Two-electron density-matrix bounds for sulfur difluoride (SF₂) with F1–S–F2 at 150°, (14e, 9o)

The model geometry is C2v, with these bond lengths in Å: each S–F 1.61. Angle: F1–S–F2 99°. From there the angle F1–S–F2 is set to 150°. H is the Coulomb Hamiltonian of 14 electrons in the 9 natural orbitals of a ¹A₁ CASSCF/cc-pVDZ solution, with 10 inner orbitals (6 a₁, 1 b₁, 3 b₂) kept full. This finite model is defined by its integrals in double precision, and its lower bounds say nothing about the continuum.

Orbitals (C2v labels; main atomic weights):
1 (b₁): π(S–F); F 2p 88%, S 3p 12%
2 (a₂): nonbonding π; F 2p 100%
3 (b₁): π*(S–F); S 3p 88%, F 2p 12%
4 (b₂): σ(S–F); F 2p 85%, S 3p 12%
5 (a₁): nonbonding; F 2p 73%, S 3s 20%
6 (b₂): σ(S–F); F 2p 86%, S 3p 12%
7 (a₁): nonbonding; F 2p 64%, S 3p 30%
8 (a₁): in-plane π*(S–F); S 3p 61%, F 2p 29%
9 (b₂): σ*(S–F); S 3p 62%, F 2p 21%, non-valence 10%

The determinant Φ with occupations |222222200⟩ lies at −596.2456 hartree. E is H's lowest singlet eigenvalue, in millihartree (mEh) from there, and −E will be called the correlation energy. How closely does each positivity condition bound E, and what does it forbid?

Energy bounds are rounded outwards (lower ones down, upper ones up). The gaps and percentages that follow come from the printed numbers, and are rounded down where marked ≥.

⟨H⟩ is linear in the one- and two-electron density matrices (the moments), so its minimum under conditions that every state obeys is a lower bound, here certified in interval arithmetic. The minimizing moments are called the optimum. With annihilators a, occupations n = a†a and their total N, ⟨B†B⟩ ≥ 0 for any linear combination B of monomials aa (D), a†a† (Q) or a†a (G). For aaa (T1) or a†aa (T2), the three-electron terms cancel in ⟨B†B + BB†⟩ ≥ 0. The moments are spin-invariant, and obey the sum rules ⟨X(N − 14)⟩ = ⟨XS_z⟩ = 0 for X = 1 or a†a. So the 14 electrons form 28 singlet and 63 triplet pairs, and the 4 holes 3 and 3. The 492 distinct moments fill blocks of these sizes.
operators | A₁ | A₂ | B₁ | B₂
D, Q, spin 0 | 16 | 9 | 9 | 11
D, Q, spin 1 | 7 | 9 | 9 | 11
G, spin 0 | 23 | 18 | 18 | 22
G, spin 1 | 23 | 18 | 18 | 22
T1, spin 1/2 | 62 | 58 | 58 | 62
T1, spin 3/2 | 19 | 25 | 21 | 19
T2, spin 1/2 | 189 | 175 | 176 | 189
T2, spin 3/2 | 81 | 83 | 79 | 81

H couples Φ by V = 173 mEh to a function with occupations |222221111⟩ that lies Δ = 1582 above it, so those two alone reach about Δ/2 − √(V² + Δ²/4) = −19. Full CI (151 ¹A₁ functions) gives a state Ψ with the leading weights |222222200⟩ 0.950, |222221111⟩ 0.014, |222222020⟩ 0.0079, |222220220⟩ 0.0074, |222211211⟩ 0.0043, |222122111⟩ 0.0035 and occupations 2.000, 2.000, 1.997, 1.993, 1.990, 1.961, 1.957, 0.065, 0.039. Ψ proves E ≤ −75.0675 and is numerically exact, so a lower bound's gap to that is its own slack. Among cheaper upper bounds, CISD (37 functions) gives −70.4 and CISDT (93 functions) gives −74.16.

In the ladder, Pauli caps each spin orbital at one electron. An eigenvalue is the least value of a condition's mean square over B with coefficients of norm 1, and the last column has those below −10⁻⁵ of the next two conditions, at each optimum.
conditions | E ≥ | gap | gap over −E | seconds | eigenvalues
D | −26729 | 26653.9325 | 35507% | 0.1 | Q −6.0, G −42
D+Pauli | −19090 | 19014.9325 | 25330% | 0.2 | Q −1.0, G −11
DQ | −179.4 | 104.3325 | 139% | 0.3 | G −0.30, T1 −0.13
DG | −111.7 | 36.6325 | 49% | 0.2 | Q −0.12, T1 −0.095
DQG | −77.55 | 2.4825 | 3.3% | 0.3 | T1 −0.0020, T2 −0.0032
DQG+T1 | −77.09 | 2.0225 | 2.7% | 0.9 | T2 −0.0018
DQG+T2 | −75.1373 | 0.0698 | 0.093% | 6.2 | –
DQG+T1+T2 | −75.1373 | 0.0698 | 0.093% | 7.3 | –

D alone lets orbital 6 [σ(S–F)] hold 5.82 electrons, and Pauli closes 29% of the D gap.

The D+Pauli optimum violates Q, for example on orbitals 2 [nonbonding π] and 5 [nonbonding]. For B = a†₂↑a†₅↑, B†B = (1−n₂↑)(1−n₅↑) = 1 − n₂↑ − n₅↑ + n₂↑n₅↑ has the rounded mean 0.000 in Ψ, but −0.986 in that optimum. In all, Q closes 99.5% of the D+Pauli gap. Imposing this inequality alone gains next to nothing. All of Q on these 2 orbitals gains next to nothing.

The DQ optimum violates G, for example on orbitals 5 [nonbonding], 6 [σ(S–F)], 8 [in-plane π*(S–F)] and 9 [σ*(S–F)]. Take B₁ = a†₈↑a₆↑, B₂ = a†₈↓a₆↓, B₃ = a†₅↑a₉↑ and B₄ = a†₅↓a₉↓.
rounded mean of | Ψ | DQ
B₁†B₁ = n₆↑(1−n₈↑) = n₆↑ − n₆↑n₈↑ | 0.963 | 0.898
B₂†B₂ = n₆↓(1−n₈↓) = n₆↓ − n₆↓n₈↓ | 0.963 | 0.898
B₃†B₃ = (1−n₅↑)n₉↑ = n₉↑ − n₅↑n₉↑ | 0.003 | 0.037
B₄†B₄ = (1−n₅↓)n₉↓ = n₉↓ − n₅↓n₉↓ | 0.003 | 0.037
B₁†B₂ = a†₆↑a₈↑a†₈↓a₆↓ = −a†₆↑a†₈↓a₈↑a₆↓ | 0.004 | 0.001
B₁†B₃ = a†₆↑a₈↑a†₅↑a₉↑ = −a†₅↑a†₆↑a₉↑a₈↑ | 0.037 | 0.176
B₁†B₄ = a†₆↑a₈↑a†₅↓a₉↓ = −a†₅↓a†₆↑a₉↓a₈↑ | 0.020 | 0.127
B₂†B₃ = a†₆↓a₈↓a†₅↑a₉↑ = −a†₅↑a†₆↓a₉↑a₈↓ | 0.020 | 0.127
B₂†B₄ = a†₆↓a₈↓a†₅↓a₉↓ = −a†₅↓a†₆↓a₉↓a₈↓ | 0.037 | 0.176
B₃†B₄ = a†₉↑a₅↑a†₅↓a₉↓ = −a†₅↓a†₉↑a₉↓a₅↑ | 0.002 | 0.002
For B = B₁ + B₂ − 3B₃ − 3B₄, the last column gives ⟨B†B⟩ = 0.898 + 0.898 + 9×0.037 + 9×0.037 + 2×0.001 − 6×0.176 − 6×0.127 − 6×0.127 − 6×0.176 + 18×0.002 = −1.136, against 1.340 in Ψ. In all, G closes 98% of the DQ gap. Imposing this 4×4 block alone gives E ≥ −168.5, or 11% of the gain from G. All of G on these 4 orbitals gives E ≥ −149.8, or 29% of that gain.

The DG optimum violates Q, for example on orbitals 2 [nonbonding π] and 3 [π*(S–F)]. Take B₁ = a†₃↑a†₃↓ and B₂ = a†₂↑a†₂↓.
rounded mean of | Ψ | DG
B₁†B₁ = (1−n₃↑)(1−n₃↓) = 1 − n₃↑ − n₃↓ + n₃↑n₃↓ | 0.002 | 0.010
B₂†B₂ = (1−n₂↑)(1−n₂↓) = 1 − n₂↑ − n₂↓ + n₂↑n₂↓ | 0.000 | 0.008
B₁†B₂ = a₃↓a₃↑a†₂↑a†₂↓ = a†₂↑a†₂↓a₃↓a₃↑ | 0.000 | −0.039
In the last column the cross term's size exceeds the Cauchy–Schwarz limit √(0.010×0.008) = 0.009. For B = B₁ + B₂, ⟨B†B⟩ = 0.010 + 0.008 − 2×0.039 = −0.060, against 0.002 in Ψ. In all, Q closes 93% of the DG gap. Imposing this 2×2 block alone gives E ≥ −110.6, or 3.2% of the gain from Q. All of Q on these 2 orbitals gives E ≥ −109.5, or 6.4% of that gain.

The DQG optimum violates T1, for example on orbitals 5 [nonbonding], 6 [σ(S–F)], 7 [nonbonding], 8 [in-plane π*(S–F)] and 9 [σ*(S–F)]. Take B₁ = a₇↓a₆↑a₅↑, B₂ = a₇↑a₆↓a₅↑, B₃ = a₉↑a₈↓a₅↑ and B₄ = a₉↓a₈↑a₅↑ (braces are anticommutators).
rounded mean of | Ψ | DQG
{B₁†, B₁} = n₅↑n₆↑n₇↓ + (1−n₅↑)(1−n₆↑)(1−n₇↓) = 1 − n₅↑ − n₆↑ − n₇↓ + n₅↑n₆↑ + n₅↑n₇↓ + n₆↑n₇↓ | 0.9639 | 0.9618
{B₂†, B₂} = n₅↑n₆↓n₇↑ + (1−n₅↑)(1−n₆↓)(1−n₇↑) | 0.9625 | 0.9608
{B₃†, B₃} = n₅↑n₈↓n₉↑ + (1−n₅↑)(1−n₈↓)(1−n₉↑) | 0.0089 | 0.0086
{B₄†, B₄} = n₅↑n₈↑n₉↓ + (1−n₅↑)(1−n₈↑)(1−n₉↓) | 0.0093 | 0.0084
{B₁†, B₂} = [n₅↑ + (1−n₅↑)]a†₆↑a†₇↓a₇↑a₆↓ = a†₆↑a†₇↓a₇↑a₆↓ | −0.0067 | −0.0067
{B₁†, B₃} = [n₅↑ + (1−n₅↑)]a†₆↑a†₇↓a₉↑a₈↓ = a†₆↑a†₇↓a₉↑a₈↓ | 0.0483 | 0.0460
{B₁†, B₄} = [n₅↑ + (1−n₅↑)]a†₆↑a†₇↓a₉↓a₈↑ = a†₆↑a†₇↓a₉↓a₈↑ | −0.0655 | −0.0687
{B₂†, B₃} = [n₅↑ + (1−n₅↑)]a†₆↓a†₇↑a₉↑a₈↓ = a†₆↓a†₇↑a₉↑a₈↓ | −0.0655 | −0.0687
{B₂†, B₄} = [n₅↑ + (1−n₅↑)]a†₆↓a†₇↑a₉↓a₈↑ = a†₆↓a†₇↑a₉↓a₈↑ | 0.0483 | 0.0460
{B₃†, B₄} = [n₅↑ + (1−n₅↑)]a†₈↓a†₉↑a₉↓a₈↑ = a†₈↓a†₉↑a₉↓a₈↑ | −0.0056 | −0.0044
For B = B₁ − B₂ − 8B₃ + 8B₄, the last column gives ⟨B†B + BB†⟩ = 0.9618 + 0.9608 + 64×0.0086 + 64×0.0084 + 2×0.0067 − 16×0.0460 − 16×0.0687 − 16×0.0687 − 16×0.0460 + 128×0.0044 = −0.0832, against 0.1798 in Ψ. In all, T1 closes 19% of the DQG gap. Imposing this 4×4 block alone gains next to nothing. All of T1 on these 5 orbitals gains next to nothing.

The DQG optimum violates T2, for example on orbitals 3 [π*(S–F)], 5, 7 [nonbonding] and 9 [σ*(S–F)]. Take B₁ = a†₃↑a₉↑a₇↑, B₂ = a†₅↓a₉↑a₃↓ and B₃ = a†₃↑a₉↑a₅↑.
rounded mean of | Ψ | DQG
{B₁†, B₁} = (1−n₃↑)n₇↑n₉↑ + n₃↑(1−n₇↑)(1−n₉↑) = n₃↑ − n₃↑n₇↑ − n₃↑n₉↑ + n₇↑n₉↑ | 0.01182 | 0.01348
{B₂†, B₂} = n₃↓(1−n₅↓)n₉↑ + (1−n₃↓)n₅↓(1−n₉↑) | 0.00296 | 0.00449
{B₃†, B₃} = (1−n₃↑)n₅↑n₉↑ + n₃↑(1−n₅↑)(1−n₉↑) | 0.00211 | 0.00196
{B₁†, B₂} = −[n₉↑ + (1−n₉↑)]a†₅↓a†₇↑a₃↓a₃↑ = −a†₅↓a†₇↑a₃↓a₃↑ | 0.00063 | 0.00037
{B₁†, B₃} = [(1−n₃↑)n₉↑ − n₃↑(1−n₉↑)]a†₇↑a₅↑ = −(n₃↑ − n₉↑)a†₇↑a₅↑ | 0.00377 | 0.00441
{B₂†, B₃} = [n₉↑ + (1−n₉↑)]a†₃↑a†₃↓a₅↓a₅↑ = a†₃↑a†₃↓a₅↓a₅↑ | 0.00149 | 0.00230
For B = B₁ + B₂ − 3B₃, the last column gives ⟨B†B + BB†⟩ = 0.01348 + 0.00449 + 9×0.00196 + 2×0.00037 − 6×0.00441 − 6×0.00230 = −0.00391, against 0.00347 in Ψ. In all, T2 closes 97% of the DQG gap. Imposing this 3×3 block alone gives E ≥ −77.50, or 2.1% of the gain from T2. All of T2 on these 4 orbitals gives E ≥ −77.43, or 5.0% of that gain.

The DQG+T1 optimum violates T2, for example on orbitals 3 [π*(S–F)] and 4 [σ(S–F)]. For B = a†₃↓a₄↑a₃↑, {B†, B} = n₃↑(1−n₃↓)n₄↑ + (1−n₃↑)n₃↓(1−n₄↑) = n₃↓ − n₃↑n₃↓ + n₃↑n₄↑ − n₃↓n₄↑ has the rounded mean 0.0000 in Ψ, but −0.0002 in that optimum. In all, T2 closes 97% of the DQG+T1 gap. Imposing this inequality alone gains next to nothing. All of T2 on these 2 orbitals gains next to nothing.

The optima's moments, here and above, are uncertified. In this selection, n with no arrow counts both spins, and S is an orbital's spin.
rounded mean of | Ψ | DQG+T1+T2 | DQG+T1 | DQG | DQ
n₁, n₂ | 2.000 | 2.000 | 2.000 | 2.000 | 1.999
n₃ | 1.997 | 1.997 | 1.995 | 1.996 | 1.990
n₄ | 1.993 | 1.993 | 1.992 | 1.992 | 1.952
n₅ | 1.990 | 1.990 | 1.989 | 1.989 | 1.885
n₆ | 1.961 | 1.961 | 1.960 | 1.960 | 1.913
n₇ | 1.957 | 1.957 | 1.955 | 1.954 | 1.924
n₈ | 0.065 | 0.065 | 0.070 | 0.071 | 0.203
n₉ | 0.039 | 0.039 | 0.040 | 0.040 | 0.135
a†₈↑a†₈↓a₇↓a₇↑ | −0.088 | −0.088 | −0.098 | −0.103 | −0.102
a†₈↑a†₈↓a₆↓a₆↑ | −0.085 | −0.085 | −0.081 | −0.078 | −0.145
a†₉↑a†₉↓a₇↓a₇↑ | −0.052 | −0.052 | −0.049 | −0.049 | −0.103
S₆·S₇ | −0.010 | −0.010 | −0.010 | −0.010 | −0.022
S₈·S₉ | −0.008 | −0.008 | −0.008 | −0.007 | 0.009

So −75.1373 ≤ E ≤ −75.0675. CISD provably holds at least 70.4/77.55 ≥ 90.7% of the correlation energy by DQG, and 70.4/75.1373 ≥ 93.6% by DQG+T1+T2.